The hyperfine ground state of a manganese ion with 35 nuclei

A spin 2, S₁, has H = Σ A S₁·I (model values, MHz) with 1 × ⁵⁵Mn (I = 5/2, A = 50), 6 × ¹⁹F (I = 1/2, A = 20), 4 × ¹H (I = 1/2, A = 8), 2 × ¹H (I = 1/2, A = 6), 6 × ³⁵Cl (I = 3/2, A = 5), 12 × ¹⁹F (I = 1/2, A = 4) and 4 × ³⁵Cl (I = 3/2, A = 2). Bound the lowest energy E₀.

Bounds are rounded outwards (lower ones down, upper ones up), term by term in the sums for δ. Errors come from the printed bounds.

E₀ is at least the sum of the minima of H's parts, and for spins a ≤ b a dot product lies between −a(b+1) and ab. Nucleus by nucleus, E₀ ≥ −50×2×(5/2 + 1) − 6×20×(1/2)×(2 + 1) − 4×8×(1/2)×(2 + 1) − 2×6×(1/2)×(2 + 1) − 6×5×(3/2)×(2 + 1) − 12×4×(1/2)×(2 + 1) − 4×2×(3/2)×(2 + 1) = −839.

Call the groups' total spins S₂ to S₈. A star of bonds has no sign problem, so by Perron–Frobenius the ground state has each at its largest size, K = 5/2 for S₂, 6×1/2 = 3 for S₃, 4×1/2 = 2 for S₄, 2×1/2 = 1 for S₅, 6×3/2 = 9 for S₆, 12×1/2 = 6 for S₇ and 4×3/2 = 6 for S₈. Lieb–Mattis gives its total spin, S = |5/2 + 3 + 2 + 1 + 9 + 6 + 6 − 2| = 55/2. The collinear state gives E₀ ≤ −2×(50×5/2 + 20×3 + 8×2 + 6×1 + 5×9 + 4×6 + 2×6) = −576, and group by group E₀ ≥ −50×2×(5/2 + 1) − 20×2×(3 + 1) − 8×2×(2 + 1) − 6×1×(2 + 1) − 5×2×(9 + 1) − 4×2×(6 + 1) − 2×2×(6 + 1) = −760.

Slice the couplings into nested layers, each with one coupling to a sum of spins S(…):
  30 S₁·S₂ ≥ −30×2×(5/2 + 1) = −210
  12 S₁·S(2,3) ≥ −12×2×(11/2 + 1) = −156
  2 S₁·S(2,3,4) ≥ −2×2×(15/2 + 1) = −34
  S₁·S(2,3,4,5) ≥ −1×2×(17/2 + 1) = −19
  S₁·S(2…6) ≥ −1×2×(35/2 + 1) = −37
  2 S₁·S(2…7) ≥ −2×2×(47/2 + 1) = −98
  2 S₁·S(2…8) ≥ −2×2×(59/2 + 1) = −122
So E₀ ≥ −676.

Split S₁ into 4 spins 1/2, and minimize each alone. For spin 1/2 and A > 0 the ground state has every group up and the central spin down, mixed with single flip-flops. Its energy is −ΣAK/2 − δ, where the secular equation reads δ = Σ A²K/(2ΣAK + 2δ − A). Here 2ΣAK = 576 and A²K = 50²×5/2 = 6250, 20²×3 = 1200, 8²×2 = 128, 6²×1 = 36, 5²×9 = 225, 4²×6 = 96, 2²×6 = 24. The right side falls with δ, so upper and lower bounds alternate, starting from half the largest A:
  δ ≤ 25 gives δ ≥ 6250/576 + 1200/606 + 128/618 + 36/620 + 225/621 + 96/622 + 24/624 ≥ 10.85 + 1.98 + 0.2 + 0.05 + 0.36 + 0.15 + 0.03 = 13.62
  δ ≥ 13.62 gives δ ≤ 6250/553.24 + 1200/583.24 + 128/595.24 + 36/597.24 + 225/598.24 + 96/599.24 + 24/601.24 ≤ 11.3 + 2.06 + 0.22 + 0.07 + 0.38 + 0.17 + 0.04 = 14.24
  δ ≤ 14.24 gives δ ≥ 6250/554.48 + 1200/584.48 + 128/596.48 + 36/598.48 + 225/599.48 + 96/600.48 + 24/602.48 ≥ 11.271 + 2.053 + 0.214 + 0.06 + 0.375 + 0.159 + 0.039 = 14.171
  δ ≥ 14.171 gives δ ≤ 6250/554.342 + 1200/584.342 + 128/596.342 + 36/598.342 + 225/599.342 + 96/600.342 + 24/602.342 ≤ 11.275 + 2.054 + 0.215 + 0.061 + 0.376 + 0.16 + 0.04 = 14.181
So E₀ ≥ −4×(576/4 + 14.181) = −632.724.

From above, couple spins of sizes a and b to c (a ⊗ b → c), step by step. In a coupled state Sᵢ acts as gᵢS(X) (projection theorem), with g = 1 at first. Joining X to Y adds the energy G times the product S(X)·S(Y), where G = Σ A gᵢgⱼ over the bonds between them:
  Align S(2,3,4,5) to 17/2: g = 2/17 for spin 1, 4/17 for spin 2, 5/17 for spin 5/2 and 6/17 for spin 3.
  Align S(6,7,8) to 21: g = 2/7 for spin 6 and 3/7 for spin 9.
  S₁ with S(2,3,4,5), 2 ⊗ 17/2 → 13/2: product (48.75 − 6 − 80.75)/2 = −19, G = 50×(5/17) + 20×(6/17) + 8×(4/17) + 6×(2/17) = 414/17, energy −7866/17; g scales by (6 − 19)/48.75 = −4/15 and 19/15.
  S(1…5) with S(6,7,8), 13/2 ⊗ 21 → 55/2: product (783.75 − 48.75 − 462)/2 = 136.5, G = 5×(−4/15)×(3/7) + 4×(−4/15)×(2/7) + 2×(−4/15)×(2/7) = −36/35, energy −140.4.
So E₀ ≤ −7866/17 − 140.4 = −51264/85, with S = 55/2.

Diagonalizing 322 states certifies −627.96 ≤ E₀ ≤ −627.95 MHz. Measured from the upper end, and relative to the 51.95 that it gains below the collinear state, the errors are 406% for nuclei, 254% for groups, 92% for layers, 9.2% for δ and 48% for the coupled state. At total Sᶻ = 55/2, ⟨Sᶻ⟩ ≈ −1.813 for S₁, 2.363 for S₂, 2.966 for S₃, 1.996 for S₄, 0.999 for S₅, 8.993 for S₆, 5.997 for S₇ and 5.999 for S₈.